The best shape of cluster for the t–J model on the kagome lattice at n = 5/6

Spin-½ electrons move on an infinite two-dimensional lattice with sites A, B and C in each cell, and the operators c are projected so that no site is doubly occupied. Each cell's bonds, with the far end's cell offset in brackets, are A–B, A–C, B–C, B–A(1,0), C–A(0,1), B–C(1,−1). Each site has four bonds.

  H = Σ_bonds [−t T_ij + J(S_i·S_j − (1/4) n_i n_j)],

with T_ij = Σ_σ (c†_iσ c_jσ + h.c.), n_i = n_i↑ + n_i↓ and S_i the spin at i. Here t = 1 and J = 2. There are n = 5/6 electrons per site, or 5/2 per cell, and e is the ground-state energy per site.

Which of these clusters of six sites gives the highest lower bound on e? Sites are named by position, so B10 is site B of cell (1,0).
  (a) A00 B00 A01 B01 A10 C10
  (b) A01 B01 B10 C10 A11 C11
  (c) A00 B00 C00 A01 B01 C10
  (d) A00 B00 C00 A01 B01 A10
  (e) B00 C00 A01 B01 A10 C10
  (f) A00 B00 C00 A01 B01 C01
  (g) A01 B01 C01 A02 C10 A11

Bounds are rounded outwards (lower ones down, upper ones up). Gaps come from the printed numbers.

Averaging a ground state over the lattice's symmetries keeps its energy and gives equivalent terms equal means. All sites are equivalent. So if a cluster operator h has the same total coefficient, for each type of term, as one cell of H − μ Σ n_i, then 3e − 2.5μ = ⟨h⟩, which is at least the lowest level λ of h over all sectors of particle number and Sᶻ. Each bound has its own best μ, and a cluster's means refer to a mixture of the lowest states of h with the right density. A cell has six bonds, so with the sites numbered as listed, equal weights are:
cluster | bonds | shape | weight of a bond | of a site
(a) | 12 25 34 46 56 | path | 6/5 | 1/2
(b) | 12 24 25 34 45 56 | triangle, three dangling sites | 1 | 1/2
(c) | 12 13 23 34 45 56 | triangle, three dangling sites | 1 | 1/2
(d) | 12 13 23 26 34 45 | triangle, three dangling sites | 1 | 1/2
(e) | 12 15 23 34 46 56 | 6-ring | 1 | 1/2
(f) | 12 13 23 34 45 46 56 | two triangles | 6/7 | 1/2
(g) | 12 13 23 25 26 34 56 | two triangles, one dangling site | 6/7 | 1/2

Upper bounds come from trial states. Uncorrelated sites, filled at random, have energy −25/36. A Fermi sea with one fixed spin direction on each site in a doubled cell (a net spin of 0.03 per site, densities that differ by up to 0.45 on equivalent sites) gives e ≤ −1.3118. Separate strips holding 8/9 of the bonds, in matrix-product states of bond dimension 120, give e ≤ −1.8391. A gap is the distance from a lower bound to −1.8391, relative to the energy −25/36 + 1.8391 ≈ 1.1447 gained over the uncorrelated sites.

Each bound is at its best μ. N lists the particle numbers in one optimal mixture, with uncertified probabilities.
cluster | equal weights | optimized weights | gap | N | seconds
(a) | −2.7139 | −2.6214 | 68% | 4 (0.054), 5 (0.891), 6 (0.055) | 0.2
(b) | −2.3970 | −2.1993 | 31% | 5 | 0.1
(c) | −2.5464 | −2.2395 | 35% | 5 | 0.3
(d) | −2.4591 | −2.2178 | 33% | 5 | 0.2
(e) | −2.5279 | −2.5279 | 60% | 4 (0.50), 6 (0.50) | <0.1
(f) | −2.3462 | −2.1850 | 30% | 4 (0.31), 5 (0.38), 6 (0.31) | 0.1
(g) | −2.3313 | −2.1147 | 24% | 4 (0.074), 5 (0.843), 6 (0.080), others (0.003) | 0.2

Cluster (g) is best either way. Here a cluster with more bonds always gives the better optimized bound. Reweighting helps (c) most, by 0.3069.

The weights of (a), at μ = −1.56, round to
  h = −1.08(T_12 + T_34)/2 − 3.34(T_25 + T_46)/2 − 1.58 T_56 + 2.69(S_1·S_2 + S_3·S_4)/2 + 5.7(S_2·S_5 + S_4·S_6)/2 + 3.61 S_5·S_6 + 0.79(n_1 n_2 + n_3 n_4)/2 − 3.19(n_2 n_5 + n_4 n_6)/2 − 0.6 n_5 n_6 − 0.67(n_1 + n_3)/2 + 1.74(n_2 + n_4)/2 + 3.61(n_5 + n_6)/2.
With 0, 1, 2, … electrons the lowest levels are about 0.00, −1.28, −2.67, −3.40, −3.967, −3.964, −3.963. The proved minimum gives e ≥ [−3.9669 − 1.56 × 2.5]/3 = −2.6223. A separate certificate, not shown, has less rounded coefficients, and its own minimum over all particle numbers gives −2.6214.

The weights of (f), at μ = 0.4, round to
  h = 0.35(T_12 + T_56)/2 − 3.13(T_13 + T_23 + T_45 + T_46)/4 − 3.22 T_34 + 2.74(S_1·S_2 + S_5·S_6)/2 + 7.53(S_1·S_3 + S_2·S_3 + S_4·S_5 + S_4·S_6)/4 + 1.73 S_3·S_4 − 0.22(n_1 n_2 + n_5 n_6)/2 − 0.34(n_1 n_3 + n_2 n_3 + n_4 n_5 + n_4 n_6)/4 − 2.44 n_3 n_4 − 0.51(n_1 + n_2 + n_5 + n_6)/4 − 0.69(n_3 + n_4)/2.
The levels are about 0.00, −3.88, −5.65, −6.39, −7.557, −7.555, −7.553. The proved minimum gives e ≥ [−7.5570 + 0.4 × 2.5]/3 ≥ −2.1857. A separate certificate with less rounded coefficients gives −2.1850.

For (g), at μ = −0.59, h is the sum over rows of the coefficient times the average of the operators.
operators | equal share | mean at equal shares (uncertified) | optimized coefficient, rounded
T_ij, total −6:
  T_12 | 1/7 | 0.35 | −1.1
  T_13 | 1/7 | 0.18 | 0
  T_23 | 1/7 | 0.27 | −1.91
  T_25, T_26 | 2/7 | 0.50 | −2.19
  T_34 | 1/7 | 0.08 | −0.93
  T_56 | 1/7 | 0.52 | 0.13
S_i·S_j, total 12:
  S_1·S_2 | 1/7 | −0.15 | 2.54
  S_1·S_3 | 1/7 | −0.35 | 0.83
  S_2·S_3 | 1/7 | −0.09 | 2.6
  S_2·S_5, S_2·S_6 | 2/7 | −0.19 | 5.17
  S_3·S_4 | 1/7 | −0.46 | 0.28
  S_5·S_6 | 1/7 | −0.36 | 0.58
n_i n_j, total −3:
  n_1 n_2 | 1/7 | 0.62 | 0.15
  n_1 n_3 | 1/7 | 0.80 | 0.16
  n_2 n_3 | 1/7 | 0.66 | −1.79
  n_2 n_5, n_2 n_6 | 2/7 | 0.48 | −0.62
  n_3 n_4 | 1/7 | 0.90 | −0.73
  n_5 n_6 | 1/7 | 0.48 | −0.17
n_i, total 1.77:
  n_1 | 1/6 | 0.88 | −0.25
  n_2 | 1/6 | 0.74 | 0.19
  n_3 | 1/6 | 0.92 | 0.78
  n_4 | 1/6 | 0.98 | 0.15
  n_5, n_6 | 1/3 | 0.74 | 0.9
The levels are about 0.00, −2.43, −4.42, −4.869, −4.870, −4.876, −4.872. The proved minimum gives e ≥ [−4.8760 − 0.59 × 2.5]/3 = −2.1170. A separate certificate with less rounded coefficients gives −2.1147. Equal weights let ⟨T_56⟩ exceed ⟨T_34⟩ by 0.44, and the optimum brings both to about 0.30.

The gap 0.2756 of (g) splits among the terms of H by the difference of their uncertified means:
term | coefficient per site | mean in the bound | in the best trial state | part of the gap
T_ij | −2 | 0.3015 | 0.2362 | 0.131
S_i·S_j | 4 | −0.2105 | −0.1728 | 0.151
n_i n_j | −1 | 0.6698 | 0.6756 | −0.006

Two shapes can share H, each adding its own λ. Pairing (g) with (a), (b), (c), (d), (e) or (f) gains nothing at this precision.

Result: −2.1147 ≤ e ≤ −1.8391, a gap of 24%. The lower bound comes from the separate certificate for cluster (g). The best mean-field energy found, −1.3118, is too high by 0.5273 to 0.8029.

With J set to zero, the optimized bounds become (a) −0.6667, (b) −0.6667, (c) −0.6667, (d) −0.6667, (e) −0.6667, (f) −0.6667 and (g) −0.6667, so now (a), (b), (c), (d), (e), (f) and (g) tie for best.